The dipole moment μ_z of pyrylium from energy bounds alone

Pyrylium, C₅H₅O⁺, is the planar ring O–CH–CH–CH–CH–CH, numbered 1 to 6 in that order. The ring atoms lie on a circle in the yz plane, with z pointing from its centre to O1 and numbers increasing from +z towards +y, and outside bonds are radial. Its bonds, and their symmetric copies, are O1–C2 = 1.32, C2–C3 = 1.38, C3–C4 = 1.40 and C–H = 1.09 Å. Ĥ is the Coulomb Hamiltonian of 6 π electrons (36 more are frozen) in 6 orbitals: π₁² π₂² π₃² of Hartree–Fock (RHF) in cc-pVDZ, and the 3 virtual π combinations closest to the STO-3G space. Its rounded integrals define a finite-basis problem, not the continuum one. Energies are in mEh, with totals counted from E(RHF) = −266.866 Eh. The Fock levels are π₁ −881 (66% on O1), π₂ −646 (35% on C4), π₃ −579 (26% each on C2 and C6), π₄ −86 (37% on C4), π₅ 7 (26% each on C3 and C5) and π₆ 197 (27% on C4). Percentages are uncertified weights of orbitals on atoms and, below, of vectors in excitations i → a of the RHF determinant (only the largest are listed).

ψ is the lowest of 95 ¹A₁ states (in C₂v), and A is the dipole moment μ_z, Σqz over all charges q, about the centre of nuclear charge (in D). Operators are projected on these states. Enclose ⟨A⟩ in ψ from the concavity of the lowest energy of Ĥ + λA, using a sharp floor under the second level and these trial states, found anew at each λ in fixed orbitals: configuration interaction truncated by excitation rank. Bounds are rounded outwards. Widths are taken from the printed bounds; other table entries, intermediate steps and diagnostics use unrounded values.

As exceptions, the worked example's bounds on ⟨A⟩, its δ, each λ* and ratios quoted in the text come from the printed numbers. The Ritz bound U is rounded up, and Temple's L down.

Shell by shell, RHF gives 3.336 (frozen electrons) − 2×5.025 (π₁) + 2×2.978 (π₂) − 2×0.108 (π₃) ≈ −0.97. A's spectrum lies between A₋ = −22.7 and A₊ = 29.9. With ψ as a trial state, the lowest ¹A₁ level of Ĥ + λ(A + 1) obeys E₀(λ) ≤ E₀(0) + λ(⟨A⟩ + 1). So ⟨A⟩ is enclosed by a Ritz bound U ≥ E₀(0) and Temple's L = E − σ²/(β − E) ≤ E₀(±λ), where E and σ are a trial state's mean energy and spread. β is the second level (at λ = 0, 61% π₂ → π₄) rounded down, and is proved by an untimed Cholesky factorization after lifting the lowest state. λ is in mEh per D.

CISDT (64 functions) has U = −57.9. At λ = 10, L = −64.23 − 51.430²/(209 + 64.23) ≈ −74.0, so ⟨A⟩ ≥ −1 + (−74.0 + 57.9)/10 ≈ −2.7. At λ = −10, L = −66.74 − 59.768²/(257 + 66.74) ≈ −77.8, so ⟨A⟩ ≤ −1 + (−57.9 + 77.8)/10 ≈ 1.0.
λ | E | σ | β | L | ⟨A⟩
−50 | −232.9 | 47.7 | 77 | −240.3 | ≤ 2.7
−20 | −89.4 | 60.3 | 257 | −100.0 | ≤ 1.2
−10 | −66.7 | 59.8 | 257 | −77.8 | ≤ 1.0
−5 | −60.5 | 58.5 | 251 | −71.6 | ≤ 1.8
−2 | −58.5 | 57.4 | 245 | −69.4 | ≤ 4.8
0 | −57.9 | 56.6 | 240 | −68.7 | –
2 | −57.9 | 55.7 | 235 | −68.6 | ≥ −6.4
5 | −59.1 | 54.2 | 226 | −69.5 | ≥ −3.4
10 | −64.2 | 51.4 | 209 | −74.0 | ≥ −2.7
20 | −86.8 | 45.2 | 169 | −94.8 | ≥ −2.9
50 | −253.0 | 32.2 | 9 | −257.1 | ≥ −5.0

Summed over excited states, the uncertified curvature −E₀″(0) is χ = 2×1.79²/300 (61% π₂ → π₄) + 2×4.63²/383 (46% π₃ → π₅) + 2×0.810²/436 (39% π₁ → π₄) + 2×1.64²/574 (29% π₃² → π₄²) + … ≈ 0.150. If the uncertainty δ = U − L(0) = 10.8 and χ stayed constant, ±λ would give a width of 2δ/λ + χλ, which is least, 3.6, at λ* = √(21.6/0.150) ≈ 12. Of the actual 3.7, rounding aside, about 47% comes from the errors of L, 42% from curvature and the rest from the error of U.

For each trial space, trying round λ in a range set by λ*, the excitation gap and A's spread, and with the width in units of 0.154, the distance from RHF's −0.973 to the uncertified true −0.819:
trial | dimension | ms each | δ | λ* | best λ tried | lower | upper | width
RHF | 1 | <0.1 | 210 | 53 | ±20 | −22 | 13 | 230
CISD | 31 | 0.2 | 14 | 14 | ±10 | −3.3 | 1.6 | 32
CISDT | 64 | 0.4 | 11 | 12 | ±10 | −2.7 | 1.0 | 24
CISDTQ | 89 | 0.4 | 0.17 | 1.5 | ±2 | −1.05 | −0.57 | 3.1
CISDTQ5 | 94 | 0.4 | 0.11 | 1.2 | ±1 | −1.01 | −0.62 | 2.5

From CISDT to CISDTQ5, δ shrinks 100-fold and the width 9.5-fold. Every interval contains the RHF value, −0.973, so the direction of the correlation shift is not decided. ⟨A⟩ is negative, as CISDTQ is the first to prove. Of the uncertified shift, 0.154, changes of occupation (chiefly π₂ −0.054, π₃ −0.072, π₄ +0.060, π₅ +0.062 and π₆ +0.028) supply 0.047. The other 0.107 is off-diagonal, A_pq times the density matrix, with its largest terms from π₂–π₄ (2×3.25×0.0445 ≈ 0.29) and π₃–π₅ (2×3.28×(−0.0349) ≈ −0.23).